Bazley's projection for a perturbed oscillator in two dimensions

(a) A particle in two dimensions has H = −∇² + V with V = V₀ + P, V₀ = r²/4 and P = 1/(r² + 2) (ħ²/2m = 1). E₀ is its lowest energy. Bound E₀ from below using only matrix elements of 1/P.
(b) As in (a), with P = 2/(r² + 2).

Bounds are rounded outwards (lower ones down, upper ones up). Gaps and percentages come from the rounded numbers as printed.

(a) The ground state has no node, so work among radial states. Here ∇²ψ = ψ″ + ψ′/r, with weight r.

With V₀ alone the levels are eₙ = (1/2)(4n + 2), so E₀ ≥ 1. As P > 0, Cauchy–Schwarz gives P ≥ Σ|φᵢ⟩(M⁻¹)ᵢⱼ⟨φⱼ| over the first few eigenfunctions, with Mᵢⱼ = (φᵢ, φⱼ/P). This leaves all other levels unmoved. Here 1/P = r² + 2. In units of ‖φ₀‖², integrals are averages over e^(−r²/2), with ⟨rⁿ⁺²⟩/⟨rⁿ⟩ = n + 2.

Start with φ₀ = e^(−r²/4):
  M₀₀ = ⟨2 + r²⟩ = 2 + 2 = 4
The lowest level moves to 1 + 1/4 = 5/4, which is under e₁ = 3 and so bounds E₀.

Add φ₁ = (1 − r²/2)e^(−r²/4), of energy 3 and squared norm 1:
  M₀₁ = ⟨2 − r⁴/2⟩ = 2 − 4 = −2
  M₁₁ = ⟨2 − r² − r⁴/2 + r⁶/4⟩ = 2 − 2 − 4 + 12 = 8
On this span the operator is diag(e) + M⁻¹diag(‖φ‖²) = [[9/7, 1/14], [1/14, 22/7]]. Its characteristic equation 28E² − 124E + 113 = 0 has no root below 1.2829, which is under e₂ = 5 and so bounds E₀.

Add φ₂ = (1 − r² + r⁴/8)e^(−r²/4), of energy 5 and squared norm 1:
  M₀₂ = ⟨2 − r² − 3r⁴/4 + r⁶/8⟩ = 2 − 2 − 6 + 6 = 0
  M₁₂ = ⟨2 − 2r² − r⁴/4 + r⁶/2 − r⁸/16⟩ = 2 − 4 − 2 + 24 − 24 = −4
  M₂₂ = ⟨2 − 3r² + r⁴/2 + 3r⁶/4 − 7r⁸/32 + r¹⁰/64⟩ = 2 − 6 + 4 + 36 − 84 + 60 = 12
On this span the operator is diag(e) + M⁻¹diag(‖φ‖²) = [[22/17, 3/34, 1/34], [3/34, 54/17, 1/17], [1/34, 1/17, 347/68]]. Its characteristic equation 272E³ − 2604E² + 7320E − 5693 = 0 has no root below 1.2898, which is under e₃ = 7 and so bounds E₀.

Upper bound. Take ψ = (2 + r²)φ with φ = e^(−r²/2), where the prefactor cancels the denominator of P. Averaging over the normalized φ², ⟨rⁿ⁺²⟩/⟨rⁿ⟩ = (n + 2)/2, so ⟨r²⟩ = 1, ⟨r⁴⟩ = 2 and ⟨r⁶⟩ = 6. Then
  norm = ⟨r⁴ + 4r² + 4⟩ = 2 + 4 + 4 = 10
  kinetic = ⟨r⁶⟩ = 6
  potential = ⟨r⁶/4 + r⁴ + 2r² + 2⟩ = 3/2 + 2 + 2 + 2 = 15/2
and E₀ ≤ (6 + 15/2)/10 = 27/20 = 1.35.

So 1.2898 ≤ E₀ ≤ 1.3500, a gap of 21% of the shift that P causes (0.293). Numerically (uncertified) E₀ ≈ 1.29280. On the same scale the lower bounds 1.0000, 1.2500, 1.2829 and 1.2898 miss it by 100%, 15%, 3.4% and 1.0%, and the upper by 20%.

(b) With V₀ alone the levels are eₙ = (1/2)(4n + 2), so E₀ ≥ 1. Here 1/P = r²/2 + 1.

Start with φ₀ = e^(−r²/4):
  M₀₀ = ⟨1 + r²/2⟩ = 1 + 1 = 2
The lowest level moves to 1 + 1/2 = 3/2, which is under e₁ = 3 and so bounds E₀.

Add φ₁ = (1 − r²/2)e^(−r²/4), of energy 3 and squared norm 1:
  M₀₁ = ⟨1 − r⁴/4⟩ = 1 − 2 = −1
  M₁₁ = ⟨1 − r²/2 − r⁴/4 + r⁶/8⟩ = 1 − 1 − 2 + 6 = 4
On this span the operator is diag(e) + M⁻¹diag(‖φ‖²) = [[11/7, 1/7], [1/7, 23/7]]. Its characteristic equation 7E² − 34E + 36 = 0 has no root below 1.559, which is under e₂ = 5 and so bounds E₀.

Add φ₂ = (1 − r² + r⁴/8)e^(−r²/4), of energy 5 and squared norm 1:
  M₀₂ = ⟨1 − r²/2 − 3r⁴/8 + r⁶/16⟩ = 1 − 1 − 3 + 3 = 0
  M₁₂ = ⟨1 − r² − r⁴/8 + r⁶/4 − r⁸/32⟩ = 1 − 2 − 1 + 12 − 12 = −2
  M₂₂ = ⟨1 − 3r²/2 + r⁴/4 + 3r⁶/8 − 7r⁸/64 + r¹⁰/128⟩ = 1 − 3 + 2 + 18 − 42 + 30 = 6
On this span the operator is diag(e) + M⁻¹diag(‖φ‖²) = [[27/17, 3/17, 1/17], [3/17, 57/17, 2/17], [1/17, 2/17, 177/34]]. Its characteristic equation 34E³ − 345E² + 1054E − 936 = 0 has no root below 1.5701, which is under e₃ = 7 and so bounds E₀.

Upper bound. Take ψ = (2 + r²)φ with φ = e^(−3r²/8), where the prefactor cancels the denominator of P. Averaging over the normalized φ², ⟨rⁿ⁺²⟩/⟨rⁿ⟩ = 2(n + 2)/3, so ⟨r²⟩ = 4/3, ⟨r⁴⟩ = 32/9 and ⟨r⁶⟩ = 128/9. Then
  norm = ⟨r⁴ + 4r² + 4⟩ = 32/9 + 16/3 + 4 = 116/9
  kinetic = ⟨9r⁶/16 − 3r⁴/4 + r²/4⟩ = 8 − 8/3 + 1/3 = 17/3
  potential = ⟨r⁶/4 + r⁴ + 3r² + 4⟩ = 32/9 + 32/9 + 4 + 4 = 136/9
and E₀ ≤ (17/3 + 136/9)/(116/9) = 187/116 < 1.6121.

So 1.5701 ≤ E₀ ≤ 1.6121, a gap of 7.3% of the shift that P causes (0.574). Numerically (uncertified) E₀ ≈ 1.57432. On the same scale the lower bounds 1.0000, 1.5000, 1.5590 and 1.5701 miss it by 100%, 13%, 2.7% and 0.74%, and the upper by 6.6%.